Dicke model of 50 qubits with a diamagnetic term

N = 50 qubits with Pauli matrices X, Y, Z couple to an untruncated mode through q = a + a† and y = ΣXᵢ/√N. In units of a's quantum,
H = a†a + ΣZᵢ + 0.1q² + 0.2qy.
Enclose the ground energy E over all spin sectors, and ⟨q²⟩.

Bounds and percentage ranges are rounded outwards (lower ends down, upper ends up), and product states' energies are rounded up. Gaps and percentage errors come from the printed numbers.

With |A|² = A†A, a†a = |a − a†|²/4 + q²/4 − 1/2, so the commuting coordinates x = (q, y) have the potential xᵀKx/4, with K = [1.4, 0.4; 0.4, 0]. The qubits' splitting is Δ = 2. If their total spin were an oscillator (Holstein–Primakoff), the squared frequencies would be the eigenvalues of diag(1, 2)(K + diag(0, 2)), so z² − 5.4z + 5.28 = 0 and z ≈ 1.28, 4.12. The unrounded roots estimate E as (Σ√z − 3)/2 − 50 ≈ −49.9192051. A product state with ⟨X⟩ = 0, and each mode in its best Gaussian state, gives E ≤ −49.908392. Ritz's method on 3321 permutation-symmetric states about it gives E ≤ −49.919202, a gain of C ≈ 0.0108.

From below, subtract |A|²/4 for one operator A on each mode and each qubit, as if the ground state were a Gaussian in x.
For a: A = (a − a†) + 1.169q + 0.127y. Its commutator leaves (1.169 − 1)/2 = 0.0845.
For a qubit: A = −icY + 1.415(X − y/√50) + (0.179q + 1.409y)/√50. Its own X has the weight 1.415 + (1.409 − 1.415)/50 = 1.41488, so c = 2/1.41488 ≈ 1.41354744 makes the commutator supply Z. In the sum over the group, Σ(X − y/√N)² = N − y² and its cross terms cancel, so the group costs 50(c² + 1.415²)/4 ≤ 50.004268.
Let W's rows be the linear forms in x that end each A. What is left of K is
K + diag(0, 1.415²) − WᵀW = [0.001398, −0.000674; −0.000674, 0.000815].
That is positive semidefinite, with the nonzero pivots 0.0014, 4.9e-4, so E ≥ 0.0845 − 50.004268 = −49.919768.

With more digits, and with parts of W left out:
restriction | lower bound | gap/C | time
no x in the mode's A (adiabatic) | −50.501 | 54 | 9 ms
W diagonal | −50.106 | 17 | 9 ms
no q in the qubits' A | −49.938 | 1.7 | 9 ms
no y in the mode's A | −49.9256 | 0.59 | 8 ms
no restriction | −49.919204 | 1.9e-4 | 8 ms
The oscillator estimate is too low by 0.010% to 0.029% of C.

Re-optimized squares give H + 0.002q² ≥ −49.917473 and H − 0.002q² ≥ −49.92094. Subtracting E ≤ −49.919202 and dividing shows 0.8645 ≤ ⟨q²⟩ ≤ 0.869 in the ground state, where a's vacuum has 1.

With one thing changed, and C taken afresh in each row:
change | product state's energy (⟨X⟩ = 0) | oscillator estimate | E | gap/C
mode–qubit couplings × 0.25 | −49.9083920 | −49.9090565 | [−49.9090570, −49.9090565] | 7.5e-4
× 0.5 | −49.9083920 | −49.9110588 | [−49.9110592, −49.9110586] | 2.3e-4
× 0.75 | −49.9083920 | −49.9144261 | [−49.9144259, −49.9144252] | 1.2e-4
× 1.5 | −49.9083920 | −49.9333041 | [−49.9332946, −49.9332886] | 2.4e-4
× 2 | −49.908392 | −49.954286 | [−49.954252, −49.954229] | 5.0e-4
each N × 4 | −199.9083920 | −199.9192051 | [−199.9192069, −199.9192044] | 2.3e-4
each N × 20 | −999.9083920 | −999.9192051 | [−999.9192084, −999.9192049] | 3.2e-4